A characteristic polynomial for the spin-1/2 XXZ model on a triangle with three tails

The bonds ⟨ij⟩ are 1–2, 1–3, 1–4, 2–3, 2–5, 3–6. H = Σ J [Δ SᵢᶻSⱼᶻ − SᵢˣSⱼˣ − SᵢʸSⱼʸ], in the sector whose total Sᶻ is N below its maximum. Enclose the lowest eigenvalue E₀ for
  (a) N = 3; J = 4 on 1–2, 1–3, 2–3 and 16 elsewhere; Δ = 1
  (b) N = 3; J = 4; Δ = 1
  (c) N = 3; J = 4; Δ = 0
  (d) N = 3; J = 4 on 1–2, 1–3, 2–3 and 16 elsewhere; Δ = 2

Bounds are rounded outwards (lower ones down, upper ones up). Percentages come from the rounded numbers as printed.

(a) No off-diagonal element is positive, so by Perron–Frobenius some ground state is nonnegative and has every symmetry. Up to the site permutations (1 2 3)(4 5 6) and (1 2)(4 5), and flipping all spins, the amplitudes (with their weights) are ψ₁ on ↓↓↓↑↑↑ (2), ψ₂ on ↓↓↑↓↑↑ (12), ψ₃ on ↓↓↑↑↑↓ (6). The weight w counts the configurations that share an amplitude. H is symmetric for the squared norm Σ wψ², and ⟨H⟩ = Σ wψ(Hψ)/Σ wψ². On the amplitudes, H acts as
  (Hψ)₁ = −9ψ₁ − 24ψ₃
  (Hψ)₂ = −7ψ₂ − 2ψ₃
  (Hψ)₃ = −8ψ₁ − 4ψ₂ − 29ψ₃
The sums of the principal minors, size by size, are −9 − 7 − 29 = −45; 63 + 69 + 195 = 327; −411. So q(x) = det(x − H) = x³ + 45x² + 327x + 411.

Expand about a whole number just below the spectrum: q(−37 + u) = u³ − 66u² + 1104u − 736. The roots u are real because H is Hermitian, and positive because the signs alternate. With cₖ the coefficient of uᵏ, Σ 1/u = −c₁/c₀ and Σ 1/u² = (c₁² − 2c₀c₂)/c₀², and each sum exceeds the term of the lowest root. Σ 1/u = 3/2 gives E₀ ≥ −36.3334 (Newton's step), and Σ 1/u² = (1104² − 2·736·66)/736² gives E₀ ≥ −37 + 736/√1121664 ≥ −36.3051. The quotient of the sums is a weighted mean of the roots, so E₀ ≤ −37 + 1104·736/1121664 ≤ −36.2755. The trial state ψ = (10, 1, 11) has Hψ = (−354, −29, −403) and ⟨H⟩ = (−7080 − 348 − 26598)/(200 + 12 + 726) ≤ −36.2750.

Hence −36.3051 ≤ E₀ ≤ −36.2755, a gap of 0.13% of the upper bound's depth below the best unsymmetrized configuration (at −13). Numerically (uncertified) E₀ ≈ −36.3047, so the upper bound has 99% of the slack.

(b) Now
  (Hψ)₁ = −6ψ₃
  (Hψ)₂ = −4ψ₂ − 2ψ₃
  (Hψ)₃ = −2ψ₁ − 4ψ₂ − 8ψ₃
The minors add to −4 − 8 = −12; −12 + 24 = 12; 48. So q(x) = x³ + 12x² + 12x − 48.

Now q(−11 + u) = u³ − 21u² + 111u − 59. Σ 1/u = 111/59 gives E₀ ≥ −10.4685, and Σ 1/u² = (111² − 2·59·21)/59² gives E₀ ≥ −11 + 59/√9843 ≥ −10.4054. Their quotient gives E₀ ≤ −11 + 111·59/9843 ≤ −10.3346. The trial state ψ = (4, 2, 7) has Hψ = (−42, −22, −72) and ⟨H⟩ = (−336 − 528 − 3024)/(32 + 48 + 294) = −1944/187 ≤ −10.3957.

Hence −10.4054 ≤ E₀ ≤ −10.3957, a gap of 0.15% of the trial energy's depth below the best unsymmetrized configuration (at −4). Numerically E₀ ≈ −10.40294, so the upper bound has 75% of the slack.

(c) Now
  (Hψ)₁ = −6ψ₃
  (Hψ)₂ = −4ψ₂ − 2ψ₃
  (Hψ)₃ = −2ψ₁ − 4ψ₂ − 4ψ₃
The minors add to −4 − 4 = −8; −12 + 8 = −4; 48. So q(x) = x³ + 8x² − 4x − 48.

Now q(−8 + u) = u³ − 16u² + 60u − 16. Σ 1/u = 15/4 gives E₀ ≥ −7.7334, and Σ 1/u² = (60² − 2·16·16)/16² gives E₀ ≥ −8 + 16/√3088 ≥ −7.7121. Their quotient gives E₀ ≤ −8 + 60·16/3088 ≤ −7.6891. The trial state ψ = (3, 2, 4) has Hψ = (−24, −16, −30) and ⟨H⟩ = (−144 − 384 − 720)/(18 + 48 + 96) = −208/27 ≤ −7.7037.

Hence −7.7121 ≤ E₀ ≤ −7.7037, a gap of 0.11% of the trial energy's depth below the best unsymmetrized configuration (at 0). Numerically E₀ ≈ −7.71155, so the upper bound has 93% of the slack.

(d) Now
  (Hψ)₁ = −18ψ₁ − 24ψ₃
  (Hψ)₂ = −4ψ₂ − 2ψ₃
  (Hψ)₃ = −8ψ₁ − 4ψ₂ − 42ψ₃
The minors add to −18 − 4 − 42 = −64; 72 + 564 + 160 = 796; −2112. So q(x) = x³ + 64x² + 796x + 2112.

Now q(−49 + u) = u³ − 83u² + 1727u − 877. Σ 1/u = 1727/877 gives E₀ ≥ −48.4922, and Σ 1/u² = (1727² − 2·877·83)/877² gives E₀ ≥ −49 + 877/√2836947 ≥ −48.4794. Their quotient gives E₀ ≤ −49 + 1727·877/2836947 ≤ −48.4661. The trial state ψ = (9, 1, 12) has Hψ = (−450, −28, −580) and ⟨H⟩ = (−8100 − 336 − 41760)/(162 + 12 + 864) = −8366/173 ≤ −48.3583.

Hence −48.4794 ≤ E₀ ≤ −48.4661, a gap of 0.059% of the upper bound's depth below the best unsymmetrized configuration (at −26). Numerically E₀ ≈ −48.4792, so the upper bound has 98% of the slack.